The spin of four strongly repelling electrons on a seven-site cluster with 10 bonds

The seven sites have one orbital each, and the 10 bonds are 1–2–3–4–5, 1–4, 1–5, 1–6, 2–6, 2–7 and 3–6. The Hamiltonian is H = −t Σ hᵢⱼ + U Σ nᵢ↑nᵢ↓, where hᵢⱼ = Σσ (c†ᵢσ cⱼσ + h.c.) hops along a bond. Here t = 1, so energies are in units of t.

This finite Hubbard model holds four electrons, and E(S) is its lowest energy with total spin S. Which spin does the ground state have at large U, and from which U on can that be proved?

Each U that suffices for the proof is rounded up, as are bounds marked ≤. Ratios come from the printed numbers.

The one-electron levels are −3.14997, −1.29552, −0.34015, 0, 1.16795, 1.37544 and 2.24225. The fully polarized state fills the lowest four, for an energy of −4.7856 at any U. Let T be the hopping, P project on states with no doubly occupied site, and Q = 1 − P. At U = ∞ only PTP is left.

S | multiplets in P | in Q | lowest of T | lowest of PTP
0 | 70 | 126 | −8.8910 | −5.43315
1 | 105 | 105 | −7.9356 | −5.39317
2 | 35 | 0 | −4.7856 | −4.78564

The singlet wins at U = ∞, and since that state feels no repulsion, its energy E* ≈ −5.43315 is an upper bound at every U. For another spin, let γ be the height of PTP above E*, and κ the depth of T below E*, so that Q(H − E*)Q ≥ U − κ. With B = QTP, the Schur complement shows that this spin lies above E* once U > κ + ‖B(PTP − E*)⁻¹B†‖, and more crudely once U > κ + ‖B‖²/γ. For S = 1 the crude value is about 2.5025 + 14.99/0.03998. Keeping all of QHQ gives the exact U at which the spin passes E*. Each value is rounded up and verified (0.04 s in all), and covers every larger U. S = 2 has no states in Q, and stays above E*.

S | κ | γ | ‖B‖² | U that suffices: crude | with the resolvent | with all of QHQ
1 | 2.5025 | 0.03998 | 14.99 | 378 | 279 | 273

So the ground state is a singlet for every U ≥ 273. The crude test asks for 1.38 times that, and the resolvent for 1.02 times. The singlet's own energy is lower at finite U, and an upper bound found at one U holds for all smaller U. Using it in place of E* extends the proof a step at a time.

from U | E(0) ≤ | first other spin to reach it | proved down to U
273 | −5.4786 | 1 | 127
127 | −5.5303 | 1 | 77.9
77.9 | −5.5901 | 1 | 53.5
53.5 | −5.6593 | 1 | 38.9
38.9 | −5.7401 | 1 | 29.2
29.2 | −5.8352 | 1 | 22.3
22.3 | −5.9483 | 1 | 17.2
17.2 | −6.0825 | 1 | 13.2

Together these prove S = 0 for all U ≥ 13.2, where we stop. Uncertified values of E(S) − E*, for the spins that depend on U, are:

U | S = 0 | S = 1
10 | −1.019 | −0.809
20 | −0.568 | −0.446
50 | −0.241 | −0.170
100 | −0.123 | −0.068
200 | −0.062 | −0.014
500 | −0.025 | 0.018
1000 | −0.012 | 0.029

Other electron numbers N < 7 go the same way. Near ties at U = ∞ are left undecided.

N | E* | other S | κ | γ | ‖B‖² | U with the resolvent | with all of QHQ
2 | −5.1514 (S = 0) | 1 | −0.7059 | 0.7059 | 0.00 | 0 | 0
3 | −5.6042 (S = 1/2) | 3/2 | −0.8186 | 0.8186 | 0.00 | 0 | 0
5 | −4.5158 (S = 1/2) | 3/2 | 3.4198 | 0.1783 | 14.94 | 77.2 | 72
5 | the same | 5/2 | −0.8981 | 0.8981 | 0.00 | 0 | 0
6 | −2.919 (S = 0 or 1, within 0.01) | – | – | – | – | – | –